A screened interlayer exciton

For layers 1 apart with screening length r₀ = 3, the attraction is modelled as v = ∫₀^∞ e^(−t) dt/√(r² + 1 + 9t²). In excitonic units the relative motion in the continuum plane has H = −½∇² + V, with V = −v. Enclose E, the lowest level with angular momentum m = 1.

Bounds are rounded outwards (lower ones down, upper ones up), and coefficients so as to lower each tangent and raise the parabola. Gaps and percentages come from the printed numbers.

On radial functions, with measure r dr, H = −½(d²/dr² + (1/r)d/dr) + 0.5/r² + V. Near 0, v ≈ 0.4943, and far out v ≈ 1/r − 9.5/r³. Since V ≥ −1/r, the Coulomb level with no nodes, n = 3/2, gives E ≥ −1²/(2·1.5²) = −2/9. V is convex in 1/r, so it lies above its tangent at r = 3.9, −0.0566 − 0.5683/r. Hence E ≥ −0.0566 − 0.5683²/(2·1.5²) ≥ −0.1284. V is concave in r², so it lies below the parabola −0.2095 + 0.001794r² that touches at r = 5.8. Its frequency is ω = √0.003588, so E ≤ −0.2095 + 2ω ≤ −0.0897.

The positive function ψ = r (r + 1.6)^(0.768) exp(−0.48r) has
  Hψ/ψ = V − 0.1152 + 1.08864/(r + 1.6) + 0.089088/(r + 1.6)².
Interval arithmetic shows that this exceeds −0.118 everywhere, so by Barta's theorem E does too.
Some values, each from the unrounded v:
r | r·v | V | tangent | parabola | Hψ/ψ
0.2 | 0.0978 | −0.489 | −2.90 | −0.209 | 0.0279
0.5 | 0.233 | −0.466 | −1.19 | −0.209 | −0.0425
1 | 0.409 | −0.409 | −0.625 | −0.208 | −0.0919
3 | 0.727 | −0.242 | −0.246 | −0.193 | −0.117
4 | 0.794 | −0.199 | −0.199 | −0.181 | −0.117
5 | 0.839 | −0.168 | −0.170 | −0.165 | −0.116
8 | 0.912 | −0.114 | −0.128 | −0.0947 | −0.115
10 | 0.936 | −0.0936 | −0.113 | −0.0301 | −0.114
30 | 0.990 | −0.0330 | −0.0755 | 1.41 | −0.114

Temple's E ≥ ⟨H⟩ − variance/(ρ − ⟨H⟩) needs a floor ρ under all but one level of m = 1. The tangent at r = 7.8, with n = 5/2, gives −0.0162 − 0.783²/(2·2.5²) ≥ −0.0653. That is used as ρ. The trial φ = r (1 + 0.5r)exp(−0.5r) has Hφ = r (0.5 − 0.0625r)exp(−0.5r) + Vφ, so ⟨H⟩ ≈ 0.06250 − 0.17775 = −0.11525, the first term being kinetic, with variance 3.95e-6. Subtracting 3.95e-6/0.0500 gives E ≥ −0.1154.

Lehmann's and Ritz's bounds from r (1 + αr)exp(−αr), with a geometric sequence of α chosen afresh in each row. The moments (uncertified) are Ritz's, and the variance is that of the mixture with the highest Temple bound. Gaps are relative to the binding at the best upper bound.
functions | first α | ratio | ⟨r⟩ | ⟨v⟩ | variance | lower | upper | gap/binding | seconds, given the α
1 | 0.5 | – | 5.40 | 0.178 | 3.9e-6 | −0.115325 | −0.115245 | 6.9e-4 | 0.01
2 | 0.39 | 1.3 | 5.34 | 0.179 | 1.9e-6 | −0.115300 | −0.115261 | 3.4e-4 | 0.01
3 | 0.17 | 3 | 5.32 | 0.180 | 8.6e-7 | −0.115276 | −0.115260 | 1.4e-4 | 0.02
5 | 0.5 | 1.5 | 5.34 | 0.179 | 1.1e-8 | −0.11526432 | −0.11526414 | 1.6e-6 | 0.02
8 | 0.3 | 1.3 | 5.34 | 0.179 | 1.9e-10 | −0.1152642490 | −0.1152642452 | 3.3e-8 | 0.03

So −0.1152642490 ≤ E ≤ −0.1152642452. Half of the variance comes from r < 2.1 with one function, and from r < 0.58 with 8. Relative to the binding energy, the earlier lower bounds fall short of the best upper one by 93% (Coulomb), 11% (tangent) and 2.4% (Barta).

Varying r₀:
r₀ | tangent | parabola | lower | upper
1.05 | −0.1698 | −0.1099 | −0.15168 | −0.15167
2.1 | −0.1445 | −0.0981 | −0.12927 | −0.12926
3 | −0.1284 | −0.0897 | −0.11527 | −0.11526
4.2 | −0.1126 | −0.0807 | −0.10143 | −0.10142
8.4 | −0.0813 | −0.0612 | −0.07377 | −0.07376